Delsarte–Yudin bounds for 33 particles on the sphere S⁶ with the double-Gaussian potential exp(−r²) − 0.25 exp(−0.25r²)

N = 33 classical particles lie on the unit sphere in ℝ⁷, and r is the chord between two. The energy E sums exp(−r²) − 0.25 exp(−0.25r²) over all 528 pairs, and E₀ is its minimum. Particles may coincide.

Bounds are rounded outwards (lower ones down, upper ones up). Gaps and the slack on the trial come from the printed bounds, and shares of the slack are rounded so that they add up.

Write exp(−r²) − 0.25 exp(−0.25r²) as f(t), with t = x·y = 1 − r²/2. The zonal polynomials of S⁶ are P₁ = t, P₂ = (7t² − 1)/6, P₃ = (3t³ − t)/2, P₄ = (33t⁴ − 18t² + 1)/16, P₅ = (143t⁵ − 110t³ + 15t)/48, … By the addition theorem, each structure factor S_k = 1 + (2/33) Σ_pairs P_k(t) is a sum of squares. For h = Σ c_k P_k,
E = 544.5 c₀ − 16.5 h(1) + Σ_pairs (f − h) + 16.5 Σ_(k≥1) c_k S_k,
so E₀ ≥ 544.5 c₀ − 16.5 h(1) if h ≤ f and c₁, c₂, … ≥ 0. Numerically f = 0.0242 + 0.260 P₁ + 0.261 P₂ + 0.138 P₃ + 0.0497 P₄ + 0.0136 P₅ + 0.00299 P₆ + 0.000547 P₇ + (8.57×10⁻⁵) P₈ + … No coefficient with 1 ≤ k ≤ 20 is below −10⁻⁵.

Linear programs find h, and interval arithmetic proves h ≤ f. The dual optimum (uncertified) gives a particle w partners at each contact point t, and its first negative S_k shows the least degree worth trying next.
degree | t (w) with w ≥ 0.01 | f(t) | lower bound | next S_k ≤ −0.002 (k ≤ 14) | seconds
1 | −0.031 (32) | −0.022 | −11.7 | S₂ = −4.3 | 0.05
2 | −1 (3.5), 0.088 (28.5) | −0.074, 0.003 | −2.93 | S₃ = −3.7 | 0.04
3 | −0.471 (12), 0.231 (20) | −0.067, 0.045 | 1.5016 | – | 0.03

The best of 300 descents has, numerically, 2 kinds of site (24 + 9). Its pairs lie at t = −0.578 (×36), −1/2 (×18), −0.459 (×72), −0.404 (×72), 0.193 (×108), 0.229 (×36), 0.230 (×144), 1/4 (×18), 0.367 (×24), where f = −0.07099, −0.06830, −0.06651, −0.06355, 0.03202, 0.04391, 0.04413, 0.05131, 0.09998 (at the unrounded t). Its S_k start 0, 0.0014, 0.00025, 0.25, 2.1, 1.5, 0.31, 0.81. Its verified energy gives 1.5016 ≤ E₀ ≤ 1.5678. Random positions average 12.78, so the correlation energy (the amount that the upper bound saves) is 11.21. Relative to the correlation energy, the gap is 118% at degree 1, 40% at 2 and 0.59% at 3.

A short certificate is exactly
h = 0.02071 + 0.2472 P₁ + 0.2275 P₂ + 0.0974 P₃,
with h ≤ f proved on 12 subintervals. It has h(1) = 0.59281 against f(1) = 0.75, so E₀ ≥ 1.4952. Its slack on the trial is 0.0726. From unrounded values, the S_k supply 8.0% of that, including S₂ (7.5%). The table shares out the rest, assigning the trial's pairs to the nearest local minimum of f − h.
t | P₁, P₂, P₃ | f | h | pairs | share of slack
−0.469 | −0.469, 0.09, 0.08 | −0.06696 | −0.06699 | 198 | 43.9%
0.231 | 0.231, −0.104, −0.097 | 0.04461 | 0.04461 | 330 | 48.1%

The same h gives E₀ ≥ 0.010355N² − 0.296405N for every N.
N | lower | upper
31 | 0.762 | 0.918
32 | 1.118 | 1.246
33 | 1.4952 | 1.5678
34 | 1.892 | 1.999
35 | 2.310 | 2.432